Concavity between exact solutions for a cosh-type well on the line

(a) A particle on the line has H = −d²/dx² + V with V = (9/4) cosh⁴x − (39/4) cosh²x (ħ²/2m = 1). E₀ is its lowest energy. Enclose E₀ using nearby potentials whose lowest states are known in closed form.
(b) As in (a), with V = 4 cosh⁴x − 14 cosh²x.
(c) As in (a), with V = 9 cosh⁴x − 24 cosh²x.

Bounds, including those on roots, are rounded outwards (lower ones down, upper ones up). Gaps and percentages come from the rounded numbers as printed.

(a) The ground state has no node, so work among even states. Put y = sech²x ∈ (0, 1], so that y′ = −2y tanh x, tanh²x = 1 − y and V = 9/(4y²) − 39/(4y).

Let λ be the coefficient of 1/y in V, here −39/4. The lowest level E(λ) is a minimum of linear functions, so it is concave. With φ = e^(−(3/4)cosh²x),
  Hφ = [(λ + 21/4)/y − 3/2]φ
  H((1/y)φ) = [(λ + 45/4)/y² − 23/(2y) + 2]φ
  H((1/y²)φ) = [(λ + 69/4)/y³ − 59/(2y²) + 12/y]φ
At λ = −6N − 21/4, H keeps polynomials of degree N in 1/y, times φ. The N + 1 eigenfunctions so found have at most N nodes in x > 0, so they are the lowest.

N = 0, λ = −21/4: E = −3/2.

N = 1, λ = −45/4: the matrix [[−3/2, 2], [−6, −23/2]] has the characteristic polynomial E² + 13E + 117/4, with lowest root −13/2 − √13, between −10.1056 and −10.1055.

N = 2, λ = −69/4: the matrix [[−3/2, 2, 0], [−12, −23/2, 12], [0, −6, −59/2]] has the characteristic polynomial E³ + 85E²/2 + 1987E/4 + 10599/8, with lowest root between −24.3038 and −24.3037.

The chord from N = 0 to 1 lies under the curve, so E₀ ≥ (1/4)(−1.5) + (3/4)(−10.1056) ≥ −7.9542. The chord from N = 2 to 1, continued, lies over it: E₀ ≤ (5/4)(−10.1055) − (1/4)(−24.3038) ≤ −6.5559.

A trial state does better. Take ψ = (1 − 2y/3)φ with φ = sech⁴x, so that ψ′/φ = (4y − 4) tanh x. Averaging over the normalized φ², ⟨yⁿ⁺¹⟩/⟨yⁿ⟩ = 2(n + 4)/(2n + 9), so ⟨1/y²⟩ = 35/24, ⟨1/y⟩ = 7/6, ⟨y⟩ = 8/9, ⟨y²⟩ = 80/99 and ⟨y³⟩ = 320/429. Then
  norm = ⟨1 − 4y/3 + 4y²/9⟩ = 1 − 32/27 + 320/891 = 155/891
  kinetic = ⟨16 − 48y + 48y² − 16y³⟩ = 16 − 128/3 + 1280/33 − 5120/429 = 80/429
  potential = ⟨9/(4y²) − 51/(4y) + 14 − 13y/3⟩ = 105/32 − 119/8 + 14 − 104/27 = −1249/864
and E₀ ≤ (80/429 − 1249/864)/(155/891) < −7.2379.

So −7.9542 ≤ E₀ ≤ −7.2379, a gap of 25% of the zero-point energy (2.87). Numerically (uncertified) E₀ ≈ −7.69071. On the same scale the lower bound misses it by 9.2%, and the upper bounds −6.5559 and −7.2379 by 40% and 16%.

(b) Put y = sech²x ∈ (0, 1], so that y′ = −2y tanh x, tanh²x = 1 − y and V = 4/y² − 14/y.

Let λ be the coefficient of 1/y in V, here −14. With φ = e^(−cosh²x),
  Hφ = [(λ + 8)/y − 2]φ
  H((1/y)φ) = [(λ + 16)/y² − 14/y + 2]φ
  H((1/y²)φ) = [(λ + 24)/y³ − 34/y² + 12/y]φ
At λ = −8N − 8, H keeps polynomials of degree N in 1/y, times φ.

N = 0, λ = −8: E = −2.

N = 1, λ = −16: the matrix [[−2, 2], [−8, −14]] has the characteristic polynomial E² + 16E + 44, with lowest root −8 − 2√5, between −12.4722 and −12.4721.

N = 2, λ = −24: the matrix [[−2, 2, 0], [−16, −14, 12], [0, −8, −34]] has the characteristic polynomial (E + 18)(E² + 32E + 124), with lowest root −16 − 2√33, between −27.4892 and −27.4891.

The chord from N = 0 to 1 lies under the curve, so E₀ ≥ (1/4)(−2) + (3/4)(−12.4722) ≥ −9.8542. The chord from N = 2 to 1, continued, lies over it: E₀ ≤ (5/4)(−12.4721) − (1/4)(−27.4892) ≤ −8.7178.

A trial state does better. Take ψ = (1 − 2y/3)φ with φ = sech⁴x, so that ψ′/φ = (4y − 4) tanh x. Averaging over the normalized φ², ⟨yⁿ⁺¹⟩/⟨yⁿ⟩ = 2(n + 4)/(2n + 9), so ⟨1/y²⟩ = 35/24, ⟨1/y⟩ = 7/6, ⟨y⟩ = 8/9, ⟨y²⟩ = 80/99 and ⟨y³⟩ = 320/429. Then
  norm = ⟨1 − 4y/3 + 4y²/9⟩ = 1 − 32/27 + 320/891 = 155/891
  kinetic = ⟨16 − 48y + 48y² − 16y³⟩ = 16 − 128/3 + 1280/33 − 5120/429 = 80/429
  potential = ⟨4/y² − 58/(3y) + 184/9 − 56y/9⟩ = 35/6 − 203/9 + 184/9 − 448/81 = −293/162
and E₀ ≤ (80/429 − 293/162)/(155/891) = −37579/4030 < −9.3248.

So −9.8542 ≤ E₀ ≤ −9.3248, a gap of 20% of the zero-point energy (2.60). Numerically (uncertified) E₀ ≈ −9.65195. On the same scale the lower bound misses it by 7.8%, and the upper bounds −8.7178 and −9.3248 by 36% and 13%.

(c) Put y = sech²x ∈ (0, 1], so that y′ = −2y tanh x, tanh²x = 1 − y and V = 9/y² − 24/y.

Let λ be the coefficient of 1/y in V, here −24. With φ = e^(−(3/2)cosh²x),
  Hφ = [(λ + 15)/y − 3]φ
  H((1/y)φ) = [(λ + 27)/y² − 19/y + 2]φ
  H((1/y²)φ) = [(λ + 39)/y³ − 43/y² + 12/y]φ
At λ = −12N − 15, H keeps polynomials of degree N in 1/y, times φ.

N = 0, λ = −15: E = −3.

N = 1, λ = −27: the matrix [[−3, 2], [−12, −19]] has the characteristic polynomial E² + 22E + 81, with lowest root −11 − 2√10, between −17.3246 and −17.3245.

N = 2, λ = −39: the matrix [[−3, 2, 0], [−24, −19, 12], [0, −12, −43]] has the characteristic polynomial E³ + 65E² + 1195E + 4947, with lowest root between −34.578 and −34.5779.

The chord from N = 0 to 1 lies under the curve, so E₀ ≥ (1/4)(−3) + (3/4)(−17.3246) ≥ −13.7435. The chord from N = 2 to 1, continued, lies over it: E₀ ≤ (5/4)(−17.3245) − (1/4)(−34.578) ≤ −13.0111.

A trial state does better. Take ψ = (1 − 3y/4)φ with φ = sech⁶x, so that ψ′/φ = (6y − 6) tanh x. Averaging over the normalized φ², ⟨yⁿ⁺¹⟩/⟨yⁿ⟩ = 2(n + 6)/(2n + 13), so ⟨1/y²⟩ = 99/80, ⟨1/y⟩ = 11/10, ⟨y⟩ = 12/13, ⟨y²⟩ = 56/65 and ⟨y³⟩ = 896/1105. Then
  norm = ⟨1 − 3y/2 + 9y²/16⟩ = 1 − 18/13 + 63/130 = 1/10
  kinetic = ⟨36 − 108y + 108y² − 36y³⟩ = 36 − 1296/13 + 6048/65 − 32256/1105 = 36/221
  potential = ⟨9/y² − 75/(2y) + 657/16 − 27y/2⟩ = 891/80 − 165/4 + 657/16 − 162/13 = −393/260
and E₀ ≤ (36/221 − 393/260)/(1/10) = −5961/442 < −13.4864.

So −13.7435 ≤ E₀ ≤ −13.4864, a gap of 11% of the zero-point energy (2.39). Numerically (uncertified) E₀ ≈ −13.60801. On the same scale the lower bound misses it by 5.7%, and the upper bounds −13.0111 and −13.4864 by 25% and 5.1%.